Ground state of a quantum graph with four independent loops and five Dirichlet ends

The wires are AB, AC, AD, CD, CF, DE, DG, EH, GJ, HI, IK, JN, KL, KM, LM, LN, MN, EO, GO, HO, IO, JO of length 1. On each, the Hamiltonian is −d²/dx². At an end marked O, ψ = 0. At the vertices A to N, ψ is continuous and its outgoing slopes add up to zero. Bound the lowest level λ₁.

Bounds are rounded outwards (lower ones down, upper ones up), and the tabulated energies are rounded up. Gaps come from the printed bounds.

The total length is 22, and cutting AB or CF would isolate a part from O, so rearrangement onto an interval with one free end gives λ₁ ≥ π²/1936 ≥ 0.00509.

The torsion function w solves −w″ = 1. Its vertex values, named after the vertices, obey Σ(own − neighbour's)/ℓ = Σℓ/2, summed over a vertex's wires, of lengths ℓ:

6A − 2B − 2C − 2D = 3
−2A + 2B = 1
−2A + 6C − 2D − 2F = 3
−A − C + 4D − E − G = 2
−2D + 6E − 2H = 3
−2C + 2F = 1
−2D + 6G − 2J = 3
−2E + 6H − 2I = 3
−2H + 6I − 2K = 3
−2G + 6J − 2N = 3
−2I + 6K − 2L − 2M = 3
−2K + 6L − 2M − 2N = 3
−2K − 2L + 6M − 2N = 3
−2J − 2L − 2M + 6N = 3

So (A, B, C, D, E, F, G, H, I, J, K, L, M, N) = (3041, 3208, 3041, 2373, 1302, 3208, 1440, 1032, 1293, 1446, 2346, 2622, 2622, 2397)/334.

wire | ℓ | w, with x from the first end | maximum | ∫w | ∫w²
AB | 1 | 3041/334 + x − x²/2 | 9.605 at B | 9.438 | 89.100
AC | 1 | 3041/334 + x/2 − x²/2 | 9.230 at x = 1/2 | 9.188 | 84.423
AD | 1 | 3041/334 − 3x/2 − x²/2 | 9.105 at A | 8.188 | 67.380
CD | 1 | 3041/334 − 3x/2 − x²/2 | 9.105 at C | 8.188 | 67.380
CF | 1 | 3041/334 + x − x²/2 | 9.605 at F | 9.438 | 89.100
DE | 1 | 2373/334 − 452x/167 − x²/2 | 7.105 at D | 5.585 | 32.049
DG | 1 | 2373/334 − 383x/167 − x²/2 | 7.105 at D | 5.791 | 34.192
EH | 1 | 651/167 − 103x/334 − x²/2 | 3.898 at E | 3.577 | 12.853
GJ | 1 | 720/167 + 173x/334 − x²/2 | 4.446 at x = 173/334 | 4.404 | 19.394
HI | 1 | 516/167 + 214x/167 − x²/2 | 3.871 at I | 3.564 | 12.753
IK | 1 | 1293/334 + 610x/167 − x²/2 | 7.024 at K | 5.531 | 31.421
JN | 1 | 723/167 + 559x/167 − x²/2 | 7.177 at N | 5.836 | 34.740
KL | 1 | 1173/167 + 443x/334 − x²/2 | 7.850 at L | 7.520 | 56.616
KM | 1 | 1173/167 + 443x/334 − x²/2 | 7.850 at M | 7.520 | 56.616
LM | 1 | 1311/167 + x/2 − x²/2 | 7.975 at x = 1/2 | 7.934 | 62.944
LN | 1 | 1311/167 − 29x/167 − x²/2 | 7.850 at L | 7.597 | 57.751
MN | 1 | 1311/167 − 29x/167 − x²/2 | 7.850 at M | 7.597 | 57.751
EO | 1 | 651/167 − 1135x/334 − x²/2 | 3.898 at E | 2.032 | 5.399
GO | 1 | 720/167 − 1273x/334 − x²/2 | 4.311 at G | 2.239 | 6.564
HO | 1 | 516/167 − 865x/334 − x²/2 | 3.090 at H | 1.628 | 3.448
IO | 1 | 1293/334 − 563x/167 − x²/2 | 3.871 at I | 2.019 | 5.326
JO | 1 | 723/167 − 1279x/334 − x²/2 | 4.329 at J | 2.248 | 6.617

For a positive function, the least value of −w″/w is a lower bound (Barta), so λ₁ ≥ 1/max w ≥ 0.1041. As a trial state, w gives λ₁ ≤ ∫w/∫w² ≈ 127.06/893.82, at most 0.1422.

Grounding one more vertex (ψ = 0 there) gives a lowest level of at most λ₂. The new torsion function peaks at 7.279 for A, 7.536 for B, 7.279 for C, 6.990 for D, 7.341 for E, 7.536 for F, 6.913 for G, 8.739 for H, 9.039 for I, 8.409 for J, 8.896 for K, 62/7 for L, 62/7 for M and 8.713 for N. With G grounded it has A = 2219/346, B = 1196/173, C = 2219/346, D = 1527/346, E = 489/173, F = 1196/173, H = 444/173, I = 1167/346, J = 417/173, K = 1047/173, L = 1149/173, M = 1149/173, N = 1983/346 and peaks at B and at F, so Barta gives λ₂ ≥ 0.144.

With more digits, the energy of w is 127.064/893.816 ≈ 0.14216, and its variance is 22/893.816 − 0.14216² ≈ 0.004404. Temple's bound is 0.14216 − 0.004404/(0.144 − 0.14216), which leaves nothing. Each further step solves −v″ = w and replaces w by v. The table gives its energy and variance, and Temple's bound both with λ₂ ≥ 0.144 and with λ₂ ≥ 0.192, which an exact count of levels proves.

step | upper | variance | lower, with 0.144 | with 0.192 | smaller gap/upper | time so far
1 | 0.1422 | 0.004404 | no bound | 0.0537 | 62% | <1 ms
2 | 0.13826 | 0.0001113 | 0.1188 | 0.1361 | 1.6% | 3 ms
3 | 0.137577 | 3.75×10⁻⁵ | 0.13173 | 0.13688 | 0.51% | 6 ms
4 | 0.13725 | 1.88×10⁻⁵ | 0.13446 | 0.13690 | 0.26% | 10 ms

With the bound on λ₂ at 1.40 times the last energy, this converges slowly. On a wire of length ℓ, a solution of energy k² is fixed by its end values, which allows an exact count. The number of levels below k² is Σ⌊kℓ/π⌋ plus the number of negative Gaussian pivots of the vertex matrix with diagonal Σ cot kℓ and off-diagonals −1/sin kℓ.

Here every kℓ is below π, so only the pivots count.

k | pivots, A to N | count
0.37 | 7.73, 1.59, 6.13, 5.60, 6.37, 0.488, 3.21, 5.35, 6.31, 4.90, 6.50, 6.56, 4.19, 0.00086 | 0
0.3701 | 7.73, 1.59, 6.13, 5.59, 6.37, 0.487, 3.20, 5.34, 6.30, 4.90, 6.50, 6.56, 4.19, −0.0053 | 1

The count alone gives 0.136900 ≤ λ₁ ≤ 0.136975.